Umbrella motion of 2,4-difluoroaniline

Let x measure the pyramidal distortion at N in 2,4-difluoroaniline (SMILES Nc1ccc(F)cc1F), as mass-weighted distance from planarity along a relaxed path, in units of 0.8 √u Å. In cm⁻¹, on the whole line,

H = −26.3 d²/dx² + V, V = −1978.4x² + 1907.4x⁴.

V was fitted to MP2/def2-TZVP energies for |x| ≤ 1.0 (rms error 20 cm⁻¹); the rounded numbers define H. Bound the lowest even and odd levels, E₀ and E₁, and their difference δ. All claims are about this model, not about experiment.

Bounds, including derived ones and any figure marked "at most", are rounded outwards (lower ones down, upper ones up). Widths, ratios and the percentage come from the printed numbers.

V has minima of −513.0 at x = ±0.720, with harmonic quantum 645.2. A tangent to V as a function of x² is an oscillator that lies under it:

V ≈ −525.7 + 24.37x² + 1907.4(x² − 0.525)².

Dropping the last term gives E₀ ≥ −501, from −525.7 + √(26.3·24.37). That falls short of the best upper bound below by 96% of the zero-point energy, 272.5. The tangent at x² = 0.57 gives E₁ ≥ −405, from −619.7 + 3√(26.3·196.036).

Bazley and Fox keep part of what was dropped: R² ≥ RPR for any projector P. For that take

V = −6885.714 + 5269.72x² + 1907.4(x² − 1.9)².

Its oscillator has states |n⟩ at −6885.714 + 372.282(2n + 1), and R = x² − 1.9 has ⟨n|R|n⟩ = 0.03532(2n + 1) − 1.9 and ⟨n + 2|R|n⟩ = 0.03532√((n + 1)(n + 2)). The rest of V is 1907.4R². With P on the first N states of a given parity, only finitely many levels move. For N = 1, R|0⟩ = −1.865|0⟩ + 0.04995|2⟩, so the even block is

[118.6, −177.7; −177.7, −5019.5],

with lowest eigenvalue at least −5026; the first unmoved even level is −3535. The smaller of the two bounds E₀, and is still below the tangent bound. Upper ends in the table are Ritz values in the same N + 1 states.

N | E₀ | E₁ | δ | width/final δ | time
1 | [−5026, −40] | [−4285, 44] | [−4245, 5070] | 250 | 8 ms
2 | [−3546, −145] | [−2810, −117] | [−2665, 3429] | 160 | 7 ms
4 | [−662, −236] | [−222, −201] | [14, 461] | 12 | 10 ms
6 | [−240.80, −240.52] | [−203.53, −203.35] | [36.99, 37.45] | 0.012 | 10 ms
8 | [−240.52515, −240.52493] | [−203.36681, −203.36634] | [37.15812, 37.15881] | 1.9×10⁻⁵ | 10 ms
10 | [−240.5249624, −240.5249583] | [−203.3663664, −203.3663648] | [37.158591, 37.158598] | 1.9×10⁻⁷ | 10 ms

The two brackets separate at N = 4. At N = 4 the lower bound on E₀ is off by at most 430 and the upper one by at most 4.6. The last row also gives E₂ in [165.38384, 165.38389] and E₃ in [435.02386, 435.02389]. Since E₀ < V(0) = 0, the ground state of 2,4-difluoroaniline dips at planarity; the higher eigenvalues of the last row's matrices show that exactly 2 levels lie below the barrier. E₃ − E₂ is 7.3 times δ. The semiclassical estimate 645.2·exp(−1.365)/√(eπ) = 56.4, with the barrier integral at the harmonic level, is 1.52 times δ.

With the same V and other masses, and R chosen afresh for each:

change | kinetic coefficient | N | E₀ | δ | lower end/37.158591
D for H on N | 15.1 | 10 | [−290.719, −290.718] | [9.3634, 9.3636] | 0.252
T for H on N | 10.9 | 10 | [−319.212, −319.211] | [3.3617, 3.3618] | 0.0905

Gaps and ratios use the printed bounds unless stated. Intermediate decimals and uncertified values are each rounded from full precision. The final bounds are the row N = 10, and the worked block is the row N = 1.